A particle in a convex hexagon

The vertices are A(0, 0), B(8, 0), C(8, 6), D(2, 7), E(1, 6) and F(0, 2). Bound the lowest eigenvalue λ of the continuum −∇² with hard walls.

Bounds are rounded outwards (lower ones down, upper ones up), and mean energies are rounded up. Gaps and errors come from the printed bounds.

Each side has a linear function d that vanishes on it, and a point's distance from it is d/|∇d|.

side | function | length | value at (4, 3) | length/distance
AB | d₁ = y | 8 | 3 | 8/3
BC | d₂ = 8 − x | 6 | 4 | 3/2
CD | d₃ = 44 − x − 6y | √37 | 22 | 37/22
DE | d₄ = x + 5 − y | √2 | 6 | 1/3
EF | d₅ = 4x + 2 − y | √17 | 15 | 17/15
FA | d₆ = x | 2 | 4 | 1/2

The area is S = 49.5, the perimeter P = 27.620, and the last column adds up to Q = 7.8152. As 25d₁ + 4d₃ + d₅ = 178, the inradius is R ≤ 178/(25 + 4√37 + √17) ≤ 3.330. With j = 2.4048255… the first zero of J₀, the classical inequalities for convex regions give:

name | inequality | bound
Hersch | λ ≥ (π/2R)² | 0.2225
Makai | λ ≥ (πP/4S)² | 0.1920
Faber–Krahn | λ ≥ πj²/S | 0.3670
Pólya–Szegő | λ ≤ j²Q/2S | 0.4566
Pólya | λ ≤ (πP/2S)² | 0.7683

Next, |∇ψ|² = (∂yψ)² + (∂xψ)². The longest chords in these directions are 7×(0, 1) (between D and (2, 0)) and 8×(1, 0) (between F and (8, 2)). On a chord t×v, the squared derivative along v costs at least π²/t², so λ ≥ π²(1/49 + 1/64) ≥ 0.3556.

Barta's bound is the infimum of −∇²φ/φ for a positive φ. With φ = d₁ d₂^0.9 d₃^0.8 d₄^0.2 d₅^0.8 d₆^0.2 that ratio is

0.09/d₂² + 5.92/d₃² + 0.32/d₄² + 2.72/d₅² + 0.16/d₆² + 9.6/(d₁d₃) + 0.4/(d₁d₄) + 1.6/(d₁d₅) − 1.44/(d₂d₃) + 0.36/(d₂d₄) + 5.76/(d₂d₅) + 0.36/(d₂d₆) − 1.6/(d₃d₄) − 2.56/(d₃d₅) + 0.32/(d₃d₆) − 1.6/(d₄d₅) − 0.08/(d₄d₆) − 1.28/(d₅d₆).

Exact Bernstein coefficients on 19 triangles show it to be at least 0.304. At (3.9, 3.6), where d = (3.6, 4.1, 18.5, 5.3, 14, 3.9), it is 0.3051. This bound is below Faber–Krahn's.

Crouzeix–Raviart elements prove λ₂ ≥ 0.903, so Temple's bound is mean − variance/(0.903 − mean). The trial states are d₁d₂d₃d₄d₅d₆ times a polynomial. The mean energy and variance below belong to the polynomial that is best for Temple, and Rayleigh's upper bound has its own.

degree | terms | mean | variance | Temple | Rayleigh | gap/Rayleigh | time
0 | 1 | 0.5587 | 0.1654 | 0.0783 | 0.5587 | 86% | 5 ms
1 | 3 | 0.4634 | 0.0434 | 0.3646 | 0.4501 | 19% | 5 ms
2 | 6 | 0.4898 | 0.04155 | 0.3892 | 0.4249 | 8.4% | 7 ms
4 | 15 | 0.5057 | 0.04426 | 0.3942 | 0.4079 | 3.4% | 10 ms
6 | 28 | 0.5054 | 0.04384 | 0.3951 | 0.4025 | 1.8% | 20 ms
8 | 45 | 0.5039 | 0.0433 | 0.3954 | 0.4007 | 1.3% | 30 ms

Lehmann–Goerisch with 591 quintic finite-element functions gives 0.3994640 ≤ λ ≤ 0.3994643. Measured from the latter, Temple's error at degree 8 is about 3.3 times Rayleigh's. At F, with 166.0°, ψ grows as r^1.08, but these polynomials as r².